Grand potential of free fermions on the stacked Lieb lattice with two types of bond at T = 1/2

The infinite stacked Lieb lattice has sites A, B and C in each cell (r₁,r₂,r₃). With a bare letter meaning cell 0, the bonds of type 1 are the translates of A–B, A–B(−1,0,0), A–C and A–C(0,−1,0); those of type 2 are the translates of A–A(0,0,1), B–B(0,0,1) and C–C(0,0,1). Spinless fermions hop with the one-particle matrix h, whose elements are −2 on type 1 and −1 on type 2, at zero chemical potential. With Boltzmann's constant 1, bound W = −T ln 2 − Ω, where Ω is the grand potential per site.

Bounds are rounded outwards (lower ones down, upper ones up), and the gaps between them come from the printed numbers.

Over h's eigenvalues ε, Ω = ⟨ε⟩/2 − T⟨ln 2cosh(ε/2T)⟩. So W is the mean of g(x) = (1/2) ln cosh(√x) over the spectrum of x = h². As a sum of T ln(1 + x/ν²) over Matsubara frequencies ν, g has derivatives of alternating sign. The absolute entries of h map the site weights (3, 2, 2) to (22, 16, 16), at most 8 times as much, so x ≤ 64.

Summing the squares in a row of hᵏ gives the diagonal of h²ᵏ.
At A, h²: 4×2² + 2×1² = 18; h⁴: 18² + 12×4² + 2×1² = 518; h⁶: 4×52² + 2×51² + 8×12² + 12×8² + 8×6² + 2×1² = 18228; h⁸: 518² + 8×184² + 4×176² + 2×100² + 28×32² + 8×24² + 4×16² + 8×8² + 2×1² = 717894.
At B and C, h²: 2×2² + 2×1² = 10; h⁴: 10² + 10×4² + 2×1² = 262; h⁶: 2×52² + 2×27² + 12×12² + 6×8² + 4×6² + 2×1² = 9124; h⁸: 262² + 4×184² + 6×144² + 2×52² + 14×32² + 12×24² + 14×16² + 4×8² + 2×1² = 358982.

For k = 0, 1, …, the moments mₖ = ⟨xᵏ⟩ begin 1, 38/3, 1042/3, 36476/3, 1435858/3, 60817588/3, 2712558292/3, 41918811880. The means of (64 − x)xᵏ begin 154/3, 1390/3, 30212/3, 898606/3, 10359108, 393255780.

A Gauss, Radau or Lobatto rule replaces the spectrum by a few weighted nodes with the same moments up to order K, fixing none, one or both ends of x's range as nodes. The others are the roots of a polynomial that is orthogonal under the weight which vanishes at those ends. The rule integrates a Hermite interpolant of g, whose remainder has one sign, so rules with a node at 0 give lower bounds and the others upper bounds.
K = 1: Lobatto gives (77/96) g(0) + (19/96) g(64), so W ≥ 0.723.
   Gauss gives g(38/3), so W ≤ 1.434.
K = 2: Radau gives (841/1563) g(0) + (722/1563) g(521/19), so W ≥ 1.049.
   Radau gives 0.9338 g(695/77) + 0.06623 g(64) ≈ 1.0802 + 0.2420, so W ≤ 1.323.
K = 3: Lobatto gives 0.4690 g(0) + 0.5044 g(21.74) + 0.02663 g(64) ≈ 0 + 1.001 + 0.097, so W ≥ 1.098.
   Gauss, from the roots of 29x² − 1204x + 5178, gives 0.75469 g(4.8725) + 0.24531 g(36.645) ≈ 0.5759 + 0.6575, so W ≤ 1.234.
K = 4: Radau, from the roots of 25027x² − 1379551x + 13805455, gives 0.3639 g(0) + 0.4867 g(13.14) + 0.1494 g(41.98) ≈ 0 + 0.7136 + 0.4322, so W ≥ 1.145.
   Radau, from the roots of 680137x² − 24097661x + 84074349, gives 0.6964 g(3.923) + 0.29225 g(31.507) + 0.01135 g(64) ≈ 0.4549 + 0.7189 + 0.0415, so W ≤ 1.216.

Gaps are relative to the last row's midpoint, W ≈ 1.18, and some odd K are skipped.
K | W ≥ | W ≤ | gap/W
5 | 1.158 | 1.199 | 3.5%
6 | 1.171 | 1.194 | 1.9%
7 | 1.175 | 1.189 | 1.2%
8 | 1.1797 | 1.1874 | 0.65%
10 | 1.1821 | 1.1850 | 0.25%
12 | 1.1829 | 1.1841 | 0.10%
14 | 1.18322 | 1.18363 | 0.035%
These rules and 14 exact moments took 0.3 s. The high-temperature series begins 19/6 − 521/36 + 18238/135 − 12204793/7560 ≈ −1491, with growing terms. At K = 8, knowing only x ≤ 128 gives W ≤ 1.1883, and having no ceiling W ≤ 1.1889, which multiply the gap by 1.1 and 1.2.

Now reverse the hopping's sign on the A–A(0,0,1) bonds.
At A, h²: 4×2² + 2×1² = 18; h⁴: 18² + 4×4² + 2×1² = 390; h⁶: 4×44² + 2×19² + 12×8² + 8×4² + 8×2² + 2×1² = 9396.
At B and C, h²: 2×2² + 2×1² = 10; h⁴: 10² + 6×4² + 2×1² = 198; h⁶: 2×44² + 2×11² + 6×8² + 12×4² + 4×2² + 2×1² = 4708.
The moments become 1, 38/3, 262, 18812/3, 486610/3, 4425276, …, first differing at m₂. With the same K for both models, it takes K = 4 to prove that this lowers Ω, by W ≥ 1.241 against the old bound, W ≤ 1.216.